Consistent marginals for the spin-½ compass dimerized J₁–J₂ chain with a staggered field along x

Each cell n ∈ ℤ has spins aₙ and bₙ of length ½ (ħ = 1), and

H = Σₙ [−aˣₙbˣₙ + bᶻₙaᶻₙ₊₁ + 0.5 (aʸₙaʸₙ₊₁ + bʸₙbʸₙ₊₁) + 0.1 aˣₙ − 0.1 bˣₙ].

Bound the ground-state energy per cell, e, by requiring a cluster's density matrix to look translation invariant.

Gaps and percentages come from the printed, rounded numbers, unless stated otherwise.

On the consecutive sites a₁, b₁, a₂, b₂, a₃ (written a₁…a₃), sharing each term equally among its copies gives

K = −(1/2) (aˣ₁bˣ₁ + aˣ₂bˣ₂) + (1/2) (bᶻ₁aᶻ₂ + bᶻ₂aᶻ₃ + bʸ₁bʸ₂) + (1/4) (aʸ₁aʸ₂ + aʸ₂aʸ₃) + (1/30) (aˣ₁ + aˣ₂ + aˣ₃) − (1/20) (bˣ₁ + bˣ₂),

whose translates add up to H. The lowest of the 32 levels of K is −0.41862. So e ≥ −0.4187 (bounds are verified and rounded outwards). Averaged over translations, the true state has the same reduced density matrix (marginal) on a₁b₁a₂ and a₂b₂a₃, and minimizing ⟨K⟩ under that condition raises the bound to −0.40341. To see what matters, each row below requires one more operator to have the same mean on all its copies in the cluster. Each was picked for its gain and simplicity, from up to 13 tried at that step.

operator | copies' means in the previous optimal density matrix | e ≥ | part of the full gain so far | lost if only this row is dropped (from unrounded values)
aˣₙbˣₙ | 0.162, 0.119 | −0.4148 | 26% | 22%
aˣₙ | −0.14, −0.002, −0.28 | −0.4118 | 45% | 45%
bᶻₙaᶻₙ₊₁ | −0.123, −0.159 | −0.4070 | 77% | 23%
bˣₙ | −0.01, −0.09 | −0.4053 | 88% | 4%
aˣₙbˣₙaˣₙ₊₁ | −0.061, −0.038 | −0.4042 | 95% | 6%
bʸₙaʸₙ₊₁ | 0.147, 0.162 | −0.4041 | 95% | 0.5%
aˣₙbᶻₙaᶻₙ₊₁ | 0.026, 0.032 | −0.4038 | 97% | 1%

The multipliers of these conditions add terms that cancel between translates. Rounded, they give the certificate

K′ = −0.307 aˣ₁bˣ₁ − 0.693 aˣ₂bˣ₂ + 0.695 bᶻ₁aᶻ₂ + 0.305 bᶻ₂aᶻ₃ + 0.25 aʸ₁aʸ₂ + 0.25 aʸ₂aʸ₃ + 0.5 bʸ₁bʸ₂ + 0.003 aˣ₁ + 0.118 aˣ₂ − 0.021 aˣ₃ − 0.017 bˣ₁ − 0.083 bˣ₂ − 0.069 aˣ₁bˣ₁aˣ₂ + 0.069 aˣ₂bˣ₂aˣ₃ − 0.015 bʸ₁aʸ₂ + 0.015 bʸ₂aʸ₃ − 0.058 aˣ₁bᶻ₁aᶻ₂ + 0.058 aˣ₂bᶻ₂aᶻ₃.

The lowest of the 32 levels of K′ is −0.40383. So e ≥ −0.4039. The last row's −0.4038 uses the multipliers before rounding, and the full −0.40341 uses all the conditions, in separate certificates.

Matrix-product states of bond dimension χ give e ≤ −0.351 (χ = 2), −0.371 (χ = 4), −0.375 (χ = 8) and −0.376 (χ = 16 to 32). The best product state found has −0.255, so the correlation energy is about 0.121. The table's three lower bounds impose no condition, equal means for the terms of H, and equal marginals. The gap from the third to −0.376 is given relative to the correlation energy.

best cluster tried of each length | states | no condition | terms of H | marginals | gap | time
a₁…b₂ | 16 | −0.440 | −0.437 | −0.437 | 50% | 0.3 s
a₁…a₃ | 32 | −0.4187 | −0.4053 | −0.40341 | 23% | 0.03 s
a₁…b₃ | 64 | −0.409 | −0.399 | −0.399 | 19% | 0.06 s
a₁…a₄ | 128 | −0.407 | −0.391 | −0.389 | 11% | 0.4 s
a₁…b₄ | 256 | −0.400 | −0.389 | −0.389 | 11% | 4 s

Hence −0.389 ≤ e ≤ −0.376. The lower bound comes from the marginals on a₁…b₄, by a separate certificate that is not printed. On a₁…b₄, operators outside H add nothing to the digits of −0.389.

uncertified mean (a selection) | optimum on 5 spins | on 8 | trial state
aˣₙbˣₙ | 0.121 | 0.123 | 0.112
bᶻₙaᶻₙ₊₁ | −0.136 | −0.129 | −0.122
aʸₙaʸₙ₊₁ | −0.129 | −0.130 | −0.135
bʸₙbʸₙ₊₁ | −0.141 | −0.130 | −0.135
aˣₙ | −0.114 | −0.032 | −0.038
bˣₙ | −0.005 | 0.032 | 0.038
aˣₙbˣₙaˣₙ₊₁ | −0.037 | 0.005 | −0.014
bʸₙaʸₙ₊₁ | 0.147 | −0.181 | 0.191

The optimum has entropy 1.12 bits on a₁…a₃ but 1.72 on a₁b₁a₂, a drop that no translation-invariant state can have. On a₁…b₄ the drop is 1.4 bits.

With coefficient g on O = −aˣₙ + bˣₙ, equal marginals within a₁…a₄ and freshly optimized trial states with χ ≤ 16 give:

g | e ≥ | e ≤ | product state | gap | ⟨O⟩ at the optimum | in the trial state
−0.05 | −0.386 | −0.373 | −0.251 | 11% | 0.028 | 0.037
−0.1 | −0.389 | −0.376 | −0.255 | 11% | 0.090 | 0.077
−0.15 | −0.395 | −0.380 | −0.261 | 13% | 0.143 | 0.118
−0.2 | −0.403 | −0.387 | −0.270 | 14% | 0.151 | 0.162
−0.3 | −0.4183 | −0.4087 | −0.2950 | 8.4% | 0.196 | 0.256